Delsarte–Yudin bounds for 74 particles on the sphere S² with the Yukawa repulsion exp(−3r)/r

N = 74 classical particles lie on the unit sphere in ℝ³, and r is the chord between two. The energy E sums exp(−3r)/r over all 2701 pairs, and E₀ is its minimum.

Bounds are rounded outwards (lower ones down, upper ones up). Gaps come from the printed bounds, and shares of the gap are rounded so that they add up.

Write exp(−3r)/r as f(t), with t = x·y = 1 − r²/2. The zonal polynomials of S² are P₁ = t, P₂ = (3t² − 1)/2, P₃ = (5t³ − 3t)/2, P₄ = (35t⁴ − 30t² + 3)/8, P₅ = (63t⁵ − 70t³ + 15t)/8, P₆ = (231t⁶ − 315t⁴ + 105t² − 5)/16, … By the addition theorem, each structure factor S_k = 1 + (1/37) Σ_pairs P_k(t) is a sum of squares. For h = Σ c_k P_k,
E = 2738 c₀ − 37 h(1) + Σ_pairs (f − h) + 37 Σ_(k≥1) c_k S_k,
so E₀ ≥ 2738 c₀ − 37 h(1) if h ≤ f and c₁, c₂, … ≥ 0.

Where should h touch f? The uniform moments are ⟨t^j⟩ = 0, 1/3, 0, 1/5, 0, 1/7, 0, 1/9, 0, … If S₁ to S_m vanished, a particle's 73 partners would have Σ t^j = 74⟨t^j⟩ − 1 = −1, 71/3, −1, 69/5, −1, 67/7, −1, 65/9, −1, … up to j = m. Rule m, the Gauss or Radau quadrature for these sums, puts w partners at each root t of a polynomial. As f's derivatives are nonnegative, its Hermite interpolant there is an h ≤ f. Each has c_k ≥ 0, and proves E₀ ≥ 37 Σ w f. The last column is the rule's own 1 + Σ w P_(m+1)(t), which no real configuration can make negative. The table skips some m, and its entries are calculated from the unrounded t and w.
m | polynomial | t (w) | f(t) | lower bound | S_(m+1)
1 | 73t + 1 | −0.014 (73) | 0.009804 | 26 | −35
2 | (t + 1)(54t − 17) | −1 (18.24), 0.315 (54.76) | 0.001239, 0.02549 | 52 | −39
3 | 105t² + 3t − 34 | −0.584 (36.46), 0.555 (36.54) | 0.002698, 0.06252 | 88 | −27
4 | (t + 1)(85t² − 31t − 17) | −1 (8.1), −0.301 (37.36), 0.665 (27.55) | 0.001239, 0.004910, 0.1050 | 114.1 | −28
5 | 325t³ + 15t² − 189t − 3 | −0.778 (20.23), −0.016 (32.38), 0.748 (20.4) | 0.001851, 0.009749, 0.1673 | 139.3 | −22
7 | 1015t⁴ + 70t³ − 840t² − 30t + 81 | −0.864 (12.63), −0.352 (23.69), 0.316 (23.72), 0.831 (12.95) | 0.001581, 0.004381, 0.02558, 0.3002 | 170.8 | −18
11 | 4389t⁶ + 693t⁵ − 5670t⁴ − 630t³ + 1785t² + 105t − 80 | −0.935 (6.14), −0.672 (12.94), −0.262 (16.8), 0.202 (16.86), 0.616 (13.18), 0.892 (7.07) | 0.001391, 0.002268, 0.005363, 0.01789, 0.08215, 0.5350 | 195.92 | −12
14 | degree 8 | −1 (1.05), −0.898 (6.25), …, 0.374 (12.71), 0.684 (9.98), 0.902 (5.98) | 0.001239, 0.001487, …, 0.03116, 0.1160, 0.6007 | 199.061 | −1.9
15 | degree 8 | −0.975 (2.44), −0.858 (6.32), …, 0.380 (12.48), 0.686 (9.89), 0.902 (5.96) | 0.001295, 0.001599, …, 0.03182, 0.1170, 0.6018 | 199.099 | 11
At m = 16, the rule has a root outside (−1, 1). Rule 15 has S₁₇ = 10, S₁₈ = −9.2, S₁₉ = 0.20, S₂₀ = 0.19, S₂₁ = −0.55.

For an explicit h of degree 5, round the nodes to −0.8, −0.8, 0, 0, 0.7, 0.7 (doubled where h is tangent). Calculated unrounded and shown to 4 decimals, f's divided differences are
order 0: 0.0018, 0.0018, 0.0102, 0.0102, 0.1264, 0.1264
order 1: 0.0033, 0.0105, 0.0266, 0.166, 0.7002
order 2: 0.009, 0.0202, 0.1992, 0.763
order 3: 0.014, 0.1193, 0.8055
order 4: 0.0702, 0.4575
order 5: 0.2582
h = 0.0018 + 0.0033(t + 0.8) + 0.009(t + 0.8)² + 0.014(t + 0.8)²t + 0.0702(t + 0.8)²t² + 0.2582(t + 0.8)²t²(t − 0.7)
= 0.0102 + 0.0266t − 0.0393t² + 0.0024t³ + 0.3026t⁴ + 0.2582t⁵
= 0.0576 + 0.1387 P₁ + 0.1467 P₂ + 0.1157 P₃ + 0.0692 P₄ + 0.0328 P₅.
Here f − h = (t + 0.8)²t²(t − 0.7)² f⁽⁶⁾(ξ)/720 ≥ 0, h(1) = 0.561 and E₀ ≥ 136.

Rule 15 violates S₁₈ ≥ 0. Linear programs go further, with h ≤ f proved in interval arithmetic.
degree | k > 15 held at S_k ≈ 0 | nearest shells t (w) with w ≥ 0.01, uncertified | lower bound | next S_k ≤ −0.002 (k ≤ 40) | seconds
18 | 18 | 0.382 (12.37), 0.686 (9.86), 0.902 (5.95) | 199.106 | S₁₉ = −8.6 | 0.2
19 | 18, 19 | 0.388 (12.01), 0.687 (9.79), 0.903 (5.95) | 199.119 | S₂₀ = −7.3 | 0.2
20 | 18, 19, 20 | 0.41 (9.91), 0.689 (9.6), 0.903 (5.93) | 199.148 | S₂₁ = −4.4 | 0.2
21 | 17, 18, 19, 20, 21 | 0.454 (6), 0.692 (9.35), 0.903 (5.91) | 199.172 | S₂₂ = −4.8 | 0.2
40 | 17, 18, 19, 20, 21, 22, 23, 24, 25, 26, 29, 30, 31, 34, 35, 36, 37, 38, 39, 40 | 0.632 (5.11), 0.719 (5.54), 0.904 (5.81) | 199.284 | – | 0.5

The best of 1000 numerical descents has, numerically, the point group C2, 37 kinds of site and the Delaunay coordinations 5 (×12), 6 (×62), with t from −1 to 0.921. Its verified energy gives 199.284 ≤ E₀ ≤ 199.895. Relative to the upper bound, the gap is 87% at degree 1, 74% at 2, 56% at 3, 43% at 4, 30% at 5, 15% at 7, 2.0% at 11, 0.42% at 14, 0.40% at 15, 0.39% at 18, 0.39% at 19, 0.37% at 20, 0.36% at 21 and 0.31% at 40.

Of the remaining gap of 0.611, Σ (f − h) supplies 48.1% (all shares are uncertified, and from unrounded values). Here the trial's pairs are assigned to the relaxed optimum's nearest shell in t, for the first 7 of 18:
r | partners, relaxed | partners, trial | share of gap
0.439 | 5.81 | 5.84 | 43.6%
0.750 | 5.54 | 5.32 | 4.0%
0.857 | 5.11 | 5.68 | 0.4%
1.107 | 9.60 | 8.11 | 0.1%
1.206 | 0.94 | 2.73 | under 0.1%
1.243 | 3.30 | 3.51 | under 0.1%
1.401 | 6.56 | 4.89 | under 0.1%
The S_k supply 51.9%, with 29.9% from those that the next table leaves out. Forbidding P_k at degree 40 adds the last column to the relative gap. A 0 means zero within the solvers' tolerance.
k | c_k | relaxed S_k | trial S_k | share of gap | loss
1 | 0.261 | 0 | 5.5×10⁻⁸ | under 0.1% | 96%
2 | 0.333 | 0 | 0.00012 | 0.2% | 81%
13 | 0.00679 | 0 | 0.040 | 1.7% | 0.65%
14 | 0.00185 | 0 | 0.34 | 3.8% | 0.11%
15 | 0 | 1.8 | 4.3 | 0% | 0
16 | 0 | 12 | 6.4 | 0% | 0
17 | 0.000825 | 0 | 1.2 | 6.0% | 0.013%
18 | 0.00175 | 0 | 0.52 | 5.5% | 0.051%
19 | 0.00236 | 0 | 0.33 | 4.8% | 0.043%

No slack term can exceed the gap, so a ground state has every r ≥ 0.23 (by interval bounds on the last f − h; the trial's least is 0.398) and S₁ ≤ 0.611/(37c₁) ≤ 0.064, or |Σx| ≤ 2.2.